Bose–Bose mixture on the ruby lattice at filling 1/2 + 1/2

Each site of the infinite ruby lattice (the 3.4.6.4 tiling) holds any number of bosons a and b, with n = n_a + n_b. A site has 2 hexagon bonds and 2 triangle bonds.
H = −Σ_hexagon K_ij − Σ_triangle K_ij + Σ u_i, with K_ij = a_i†a_j + ½b_i†b_j + h.c. and u = 8n_a(n_a − 1) + 16n_b(n_b − 1) + 8n_a n_b.
Bound e, the lowest energy per site at mean density ⟨n_a⟩ = 1/2 and ⟨n_b⟩ = 1/2.

Bounds and percentage ranges are rounded outwards (lower ends down, upper ends up). Gaps and other percentages come from the printed numbers.

Anderson's bound writes H as a sum of overlapping cluster Hamiltonians h, each at least its lowest level. A chemical potential handles the density: replacing u by v = u − n_b shifts e by −0.5. Each h conserves N = Σ n, so small N can be diagonalized (levels at or near the minimum are rounded down, to certified floors). For the tail of large N, h is bounded by a sum of one-site floors, since K_ij ≤ κ_i + κ_j with κ = n_a + ½n_b, and minimizing over the composition gives u ≥ 7n² − 8n_a − 16n_b. Of the coefficients of n_a and n_b, the lower is used for n.
A hexagon bond has h = −K₁₂ + ¼(v₁ + v₂). On |a, b⟩, |ab, 0⟩ (symmetrized) it is [−1/4, −3/2; −3/2, 7/4]. For N = 0…5 the lowest levels, with their (N_a, N_b), are 0, −1 (1, 0), −1.0528 (1, 1), 0.312 (2, 1), 2.545 (2, 2), 7.079 (3, 2). For whole n the floor is 1.75n² − 4.75n ≥ 5n − 13.5 on each end, so h ≥ 5N − 27, which is at least 3 from N = 6 on.
A triangle bond has the same h as a hexagon bond.
So e ≥ 0.5 − 1.0528 − 1.0528 ≥ −1.606.

Trial states bound e from above. The best Gutzwiller product of one-site states that was found has probabilities P(0), P(1), … ≈ 0.117, 0.768, 0.113, 0.002, <0.001, … with |⟨a⟩| = 0.53 and |⟨b⟩| = 0.44. From its unrounded amplitudes, on-site energy 1.11 and hopping −1.516 give e ≤ −0.406. Products of clusters of 2 sites, holding 1/6 of the hexagon bonds and 1/3 of the triangle bonds, give −0.438. Those of 3 sites, holding all the triangle bonds, give −0.485.

In the table, a cluster's bonds first have equal weights within a class, each with its share of its ends. Then each u, n_a, n_b and bond gets its own weight. The chemical potential is optimized for every entry. Sectors up to the listed N (lower for a row's smaller clusters) are certified one by one, on symmetric states, which hold the lowest level by Perron–Frobenius. Gaps from the reweighted bounds to −0.485 are relative to T = 1.53, the size of the hopping energy in the cluster product.
clusters | sites | N ≤ | states in the largest sector | e ≥ (equal) | e ≥ (reweighted) | gap | seconds
bonds | 2, 2 | 18 | 50 | −1.606 | −1.606 | 73% | 0.9
pairs of adjacent bonds of one class | 3, 3 | 10 | 225 | −1.141 | −1.107 | 41% | 1
triangles + hexagon bonds | 3, 2 | 10 | 78 | −1.344 | −1.344 | 56% | 0.3
4-rings | 4 | 12 | 1776 | −1.001 | −1.001 | 34% | 1

At the optimum the 4-site cluster has N = 4, and P(n) ≈ 0.101, 0.800, 0.098, 0.001, <0.001, …, against 0.111, 0.780, 0.108, 0.001, <0.001, … in the cluster product. Thus −1.001 ≤ e ≤ −0.485, and the Gutzwiller bound is too high by 5.1% to 39% of T.

With the hopping scaled by s, using reweighted pairs of adjacent bonds of one class:
s | e ≥ | Gutzwiller e ≤
1/4 | −0.069 | 0.000
1/2 | −0.288 | 0.000
3/4 | −0.645 | −0.092
5/4 | −1.638 | −0.828
3/2 | −2.216 | −1.311
2 | −3.455 | −2.385
As e is concave in s, the true hopping energy at s = 1 is at least (−3.455 + 0.485)/1 = −2.97 and at most (−0.485 + 0.069)/0.75 < −0.554.